Cutting planes from counting electrons and coupling spins: 8 electrons in 8 orbitals of CoO⁻

CoO⁻. It lies along z. Bond lengths in Å: Co–O 1.62. We keep 8 electrons in 8 localized ROHF/def2-SVP orbitals of the quintet, and freeze the other 28. Filled in the mean field: 1 = σ(Co–O), 2 = sd(Co). Half filled: 3 = dx²−y²(Co), 4 = dyz(Co), 5 = dxz(Co), 6 = σ*(Co–O). Empty: 7 = outer s(Co), 8 = outer hybrid(Co). Outer orbitals lie beyond the valence shells.

H = Σ h_pq E_pq + ½ Σ (pq|rs)(E_pq E_rs − δ_qr E_ps), where E_pq = a_p†a_q + b_p†b_q, and a and b annihilate up and down electrons. Our bounds are for this finite model, defined by these rounded integrals, with h_pq = h_qp, (pq|rs) = (qp|rs) = (rs|pq) and all others zero. Repulsion integrals under 15 were replaced by their mean field. All energies are in millihartree.
h11 = −3315, h22 = −4593, h33 = −4940, h44 = −4938, h55 = −4938, h66 = −2409, h77 = −1659, h88 = −2547, h12 = 556, h16 = 60, h17 = 248, h18 = −87, h26 = 736, h27 = 10, h28 = 867, h67 = 656, h68 = −288, h78 = 249
(11|11) = 614, (11|22) = 406, (11|33) = 409, (11|44) = 427, (11|55) = 427, (11|66) = 314, (11|77) = 228, (11|88) = 355, (22|22) = 780, (22|33) = 804, (22|44) = 809, (22|55) = 809, (22|66) = 365, (22|77) = 275, (22|88) = 498, (33|33) = 993, (33|44) = 890, (33|55) = 890, (33|66) = 373, (33|77) = 288, (33|88) = 516, (44|44) = 939, (44|55) = 867, (44|66) = 380, (44|77) = 283, (44|88) = 516, (55|55) = 939, (55|66) = 380, (55|77) = 283, (55|88) = 516, (66|66) = 300, (66|77) = 219, (66|88) = 324, (77|77) = 186, (77|88) = 243, (88|88) = 402
(12|12) = 22, (16|16) = 79, (17|17) = 21, (18|18) = 38, (23|23) = 38, (24|24) = 22, (25|25) = 22, (26|26) = 45, (28|28) = 95, (34|34) = 37, (35|35) = 37, (45|45) = 36, (67|67) = 31, (68|68) = 54, (78|78) = 19
(11|12) = −53, (11|16) = −141, (11|17) = 38, (11|18) = −72, (11|26) = −40, (11|28) = −24, (11|67) = −76, (11|68) = 68, (11|78) = −54, (22|12) = −85, (22|16) = 20, (22|17) = −51, (22|18) = 37, (22|26) = −146, (22|28) = −188, (22|67) = −104, (22|68) = 47, (22|78) = −56, (33|12) = −83, (33|16) = 26, (33|17) = −60, (33|18) = 49, (33|26) = −152, (33|28) = −194, (33|67) = −112, (33|68) = 54, (33|78) = −69, (44|12) = −91, (44|16) = 18, (44|17) = −54, (44|18) = 35, (44|23) = −18, (44|26) = −156, (44|28) = −202, (44|67) = −113, (44|68) = 49, (44|78) = −58, (55|12) = −91, (55|16) = 18, (55|17) = −54, (55|18) = 35, (55|23) = 18, (55|26) = −156, (55|28) = −202, (55|67) = −113, (55|68) = 49, (55|78) = −58, (66|12) = −25, (66|17) = −16, (66|18) = −19, (66|26) = −35, (66|28) = −40, (66|67) = −64, (66|68) = −18, (77|26) = −20, (77|28) = −20, (77|67) = −34, (88|12) = −39, (88|17) = −30, (88|26) = −67, (88|28) = −75, (88|67) = −80, (88|78) = −25
(12|26) = 25, (12|28) = 35, (16|17) = −35, (16|18) = 35, (16|28) = −15, (16|68) = −41, (16|78) = 18, (17|18) = −19, (17|68) = 15, (18|28) = −15, (26|28) = 56, (26|67) = 19, (26|68) = −15, (27|28) = −16, (28|67) = 20, (28|68) = −19, (68|78) = −25

How far can a lower bound on the energy E of the lowest quintet be raised by linear inequalities that can be derived by hand, with no new matrix conditions? The variational 2-RDM (two-electron reduced density matrix) lower bound, or bootstrap, is a semidefinite program. Its unknowns are the one- and two-body moments (expectation values), and it minimizes ⟨H⟩ under conditions that the true state meets. The moments that it finds, the minimizer, need not be those of any state. They can be taken real, and averaged over spin rotations and the changes of orbitals' signs that leave H unchanged. For an open shell, averaging over rotations makes the program smaller but the bound weaker. We start with the sum rules ⟨N⟩ = 8, ⟨E_pq N⟩ = 8⟨E_pq⟩ and ⟨S²⟩ = 6, and with ⟨O†O⟩ ≥ 0 for every O that removes two electrons (the P condition), adds two (Q) or moves one (G). At each step we try several further conditions, and keep the cheapest that gains at least three quarters as much as the best.

For orbital 1, say, α1 = a1†a1, β1 = b1†b1, n1 = E11, m1 = 2 − n1, q1 = n1 − 1, S1 is its spin, and z1, s1 and d1 project on zero, single and double occupation. A configuration lists the number of electrons in each orbital. The upper bound comes from a truncated configuration-interaction (CI) trial state, here CI in the configurations 22111100, 20111102, 21111110, 12111101, 20111201, 22111010, 02111210, 12111200, 21111101, 21111011, 11111201 and 20111111, at −17889.950. Its main configurations, with their weights rounded down, are 22111100 98.4%, 20111102 0.31%, 12111101 0.28%, 21111110 0.23%, 20111201 0.21%, 22111010 0.17%. We build several such states with the help of full CI, which is affordable here, and pick one with a small error. Full CI also guides the search, by showing how much is left to gain. Numbers are computed in floating point unless they are called proved. Proved bounds are rounded outwards. Unproved energies and gains can be off by 1 in their last digit, as we round them so that they add up. Working uses the printed numbers, an expectation value given without working uses the unrounded moments, and a 0 may be a small number rounded.

Step 1. P, Q and G give −17904.720, which leaves a gap of 14.770. We show a few of the moments, rounded, in units of 10⁻⁴. We mostly pick ones that differ a lot from the trial state's, or that a test below depends on.
moment | meaning | trial state | minimizer
d8 | outer hybrid(Co) doubly occupied | 31 | 100
m2 | holes in sd(Co) | 148 | 1066
s6 | σ*(Co–O) singly occupied | 9936 | 9454
S2·S3 | spin correlation of sd(Co) and dx²−y²(Co) | 7 | 218
S2·S4 | spin correlation of sd(Co) and dyz(Co) | 7 | 197
S6·S8 | spin correlation of σ*(Co–O) and outer hybrid(Co) | −16 | −95
E62 | an electron from sd(Co) to σ*(Co–O) | −17 | 601
Against the trial state, the minimizer changes the terms of H that move no electrons by +35.98. Among the others, it saves most on moving an electron from sd(Co) to σ*(Co–O) (−9.69), then an electron from σ(Co–O) to outer hybrid(Co) (−6.11), then an electron from sd(Co) to outer hybrid(Co) (−5.79).

To find the numbered tests, we scan thousands of simple inequalities at the minimizer, and pick a few that it breaks, favouring short ones with a large estimated gain.

(1) Let T = S3 + S4, the spin of dx²−y²(Co) and dyz(Co), and R = S − T. They must couple to spin 2, so T·S = ½(S² + T² − R²) is 0 if T² = 0, and otherwise has these ranges: T² = ¾, −1 to 3/2; T² = 2, −2 to 3. So 3 + 6 T² − 5 T·S ≥ 0.
⟨T²⟩ = ⟨¾ s3 + ¾ s4 + 2 S3·S4⟩ = ¾(9895) + ¾(9755) + 2(2414) = 19565.5
⟨T·R⟩ = ⟨S1·S3 + S2·S3 + S3·S5 + S3·S6 + S3·S7 + S3·S8 + S1·S4 + S2·S4 + S4·S5 + S4·S6 + S4·S7 + S4·S8⟩ = 42 + 218 + 2414 + 2406 + 58 + 47 + 46 + 197 + 2392 + 2357 + 58 + 34 = 10269
With T·S = T² + T·R, ⟨3 + 6 T² − 5 T·S⟩ = ⟨3 + T² − 5 T·R⟩ = 30000 + 19565.5 − 5(10269) = −1779.5, which is impossible. The trial state gives 0.5.

(2) X = α6 + α8 − β8 takes integer values, so X(X − 1) ≥ 0.
⟨½X(X − 1)⟩ = ⟨β8 + α6α8 − α6β8 − α8β8⟩ = 131 + 16 − 79 − 100 = −32, which is impossible. The trial state gives 22. Mixing in 32/54 ≈ 59% of the trial state would repair it, so alone it can close at most that much of the gap.

(3) While dx²−y²(Co) holds one electron, the other orbitals have spin 3/2 or 5/2, to make 2 in all. Then S3·S = ½(S² + S3² − (S − S3)²) is 3/2 or −1. So S3·S ≤ (3/2) s3.
⟨S3·S⟩ = ⟨¾ s3 + S1·S3 + S2·S3 + S3·S4 + S3·S5 + S3·S6 + S3·S7 + S3·S8⟩ = ¾(9895) + 42 + 218 + 2414 + 2414 + 2406 + 58 + 47 ≈ 15020
⟨(3/2) s3 − S3·S⟩ = (3/2)(9895) − 15020 = −177.5, which is impossible. The trial state gives 0.1.

A condition's cost is its number of Lagrange multipliers: one for an equation or inequality, and r(r + 1)/2 for each spin block with r rows, which makes 6304 for P, Q and G. Its gain is the rise in the bound when we add it and solve again.
condition | cost | gain
(1) alone | 1 | 0.725
(2) alone | 1 | 0.210
(3) alone | 1 | 0.362
(1), (2) and (3) | 3 | 0.968
(3) for every choice of orbitals | 8 | 2.067
(1) for every choice of orbitals | 28 | 1.816
(2) for every choice of orbitals | 56 | 0.216
We keep (3) for every choice of orbitals, and the gap falls to 12.703.

Step 2.
moment | meaning | trial state | minimizer
d8 | outer hybrid(Co) doubly occupied | 31 | 86
m2 | holes in sd(Co) | 148 | 1247
q3 | excess electrons in dx²−y²(Co) | 0 | 139
q6 | excess electrons in σ*(Co–O) | 20 | 347
E81 | an electron from σ(Co–O) to outer hybrid(Co) | −26 | 11

(4) The spin of outer hybrid(Co) can't pair fully with sd(Co) and σ*(Co–O) at once. They have spin j ≤ 1, and its product with a spin ½ is at least −(j + 1)/2. So S8·(S2 + S6) ≥ −s8.
⟨s8 + S2·S8 + S6·S8⟩ = 53 + (−29) + (−76) = −52, which is impossible. The trial state gives 45. So alone it can close at most 52/97 ≈ 54% of the gap.

(5) X = q6 + n7, the electrons in σ*(Co–O) and outer s(Co) less 1, takes integer values, so X² ≥ X.
⟨X⟩ = ⟨q6 + n7⟩ = 347 + 264 = 611
⟨X²⟩ = ⟨1 + n7 − s6 + 2 d7 + 2 q6n7⟩ = 10000 + 264 − 9591 + 2(46) + 2(−146) = 473
⟨½X(X − 1)⟩ = ½(473) − ½(611) = −69, which is impossible. The trial state gives 10.3.

(6) An orbital that is empty or doubly occupied acts as a spin ½ (Anderson's pseudospin), which adding a pair flips. W = ¼[(n1 − 1)(n3 − 1) − (E13² + E31²)] is a product of the pseudospins of σ(Co–O) and dx²−y²(Co). It is ¼ or −¾ if neither is singly occupied, and otherwise 0. So W ≤ ¼(1 − s3).
⟨¼(1 − s3) − W⟩ = ⟨¼ − ¼ q3 − ¼ s3 + ¼ m1q3 + ½ E31²⟩ = 2500 − ¼(139) − ¼(9861) + ¼(−131) + ½(0) ≈ −33, which is impossible. The trial state gives 0.

condition | cost | gain
(4) alone | 1 | 0.216
(5) alone | 1 | 0.118
(6) alone | 1 | 0.137
(1) alone | 1 | 0.004
(5) for every choice of orbitals | 28 | 0.118
(1) for every choice of orbitals | 28 | 0.054
(6) for every choice of orbitals | 56 | 0.155
(4) for every choice of orbitals | 168 | 0.216
The last addition has cut the gain of (1) from 0.725 to 0.004. We keep (4) alone, and the gap falls to 12.487.

Step 3.
moment | meaning | trial state | minimizer
m2 | holes in sd(Co) | 148 | 1293
q3 | excess electrons in dx²−y²(Co) | 0 | 146
q6 | excess electrons in σ*(Co–O) | 20 | 339
m1n8 | holes in σ(Co–O) times electrons in outer hybrid(Co) | 31 | 253
E81 | an electron from σ(Co–O) to outer hybrid(Co) | −26 | −29

(7) W = ¼[(n1 − 1)(n3 − 1) + (E13² + E31²)] is a product of the pseudospins of σ(Co–O) and dx²−y²(Co). It is ¼ or −¾ if neither is singly occupied, and otherwise 0. So W ≤ ¼(1 − s3).
⟨¼(1 − s3) − W⟩ = ⟨¼ − ¼ q3 − ¼ s3 + ¼ m1q3 − ½ E31²⟩ = 2500 − ¼(146) − ¼(9853) + ¼(−136) − ½(0) ≈ −34, which is impossible. The trial state gives 0.

(8) X = α6 + β6 + α7 − 1 takes integer values, so X(X − 1) ≥ 0.
⟨½X(X − 1)⟩ = ⟨1 − α6 − β6 − α7 + α6β6 + α6α7 + β6α7⟩ = 10000 − 5170 − 5170 − 134 + 373 + 23 + 36 = −42, which is impossible. The trial state gives 16.1. So alone it can close at most 42/58.1 ≈ 72% of the gap.

(9) X = q6 + n7 + n8 − m1, the electrons in σ(Co–O), σ*(Co–O), outer s(Co) and outer hybrid(Co) less 3, takes integer values, so X² ≥ X.
⟨X⟩ = ⟨q6 + n7 + n8 − m1⟩ = 339 + 268 + 231 − 255 = 583
⟨X²⟩ = ⟨1 + m1 + n7 + n8 + 2 z1 − s6 + 2 d7 + 2 d8 − 2 m1q6 − 2 m1n7 − 2 m1n8 + 2 q6n7 + 2 q6n8 + 2 n7n8⟩ = 10000 + 255 + 268 + 231 + 2(77) − 9594 + 2(46) + 2(75) − 2(17) − 2(216) − 2(253) + 2(−150) + 2(−70) + 2(136) = 416
⟨½X(X − 1)⟩ = ½(416) − ½(583) = −83.5, which is impossible. The trial state gives 56. So alone it can close at most 83.5/139.5 ≈ 60% of the gap.

condition | cost | gain
(7) alone | 1 | 0.145
(8) alone | 1 | 0.079
(9) alone | 1 | 0.119
(6) alone | 1 | 0.148
(7), (8) and (9) | 3 | 0.267
(7) for every choice of orbitals | 56 | 0.145
(8) for every choice of orbitals | 56 | 0.125
(6) for every choice of orbitals | 56 | 0.161
We keep (7), (8) and (9), and the gap falls to 12.220.

In one more step we solve with 7 conditions, but the one that we would keep narrows the gap by under 1%. We stop without it.

Erdahl's T1 condition is ⟨O†O + OO†⟩ ≥ 0 for any sum O of products of three annihilators. The three-body terms cancel. T2 is like T1, but for products of a creator followed by two annihilators. T2′ extends T2 by letting each of its two squares add its own single annihilators, on any of the same orbitals, to O.
These three additions cost 12, and close 17% of the gap. Leaving out each addition in turn would lose 2.254, 0.185 and 0.267. For comparison, P, Q and G would leave 8.613 with all of T1 at a cost of 15792, or 3.318 with all of T2′ at a cost of 164856. On top of all of T2′, our inequalities would still gain 0.160, so it doesn't imply them all.

For the member of the multiplet with Sz = S, which S₊ annihilates, instead of the average over rotations, P, Q and G alone would cost 18200 and leave an energy gap of 5.049.

For the conditions that we kept, the Lagrange multipliers write H as a constant plus terms with nonnegative expectation values (a sum-of-squares certificate, too long to print). Rounding them and the trial state, checking in exact arithmetic and rounding the result outwards proves −17902.170 ≤ E ≤ −17889.950.
Evaluating the certificate in the trial state shows where the remaining gap is, rounded so as to add up: 2.827 in P, 1.914 in Q, 6.974 in G, 0.035 in (3) for every choice of orbitals, 0.310 in (4) and 0.160 in (7), (8) and (9). Full CI gives −17892.762, so 2.812 of the gap is the trial state's own error.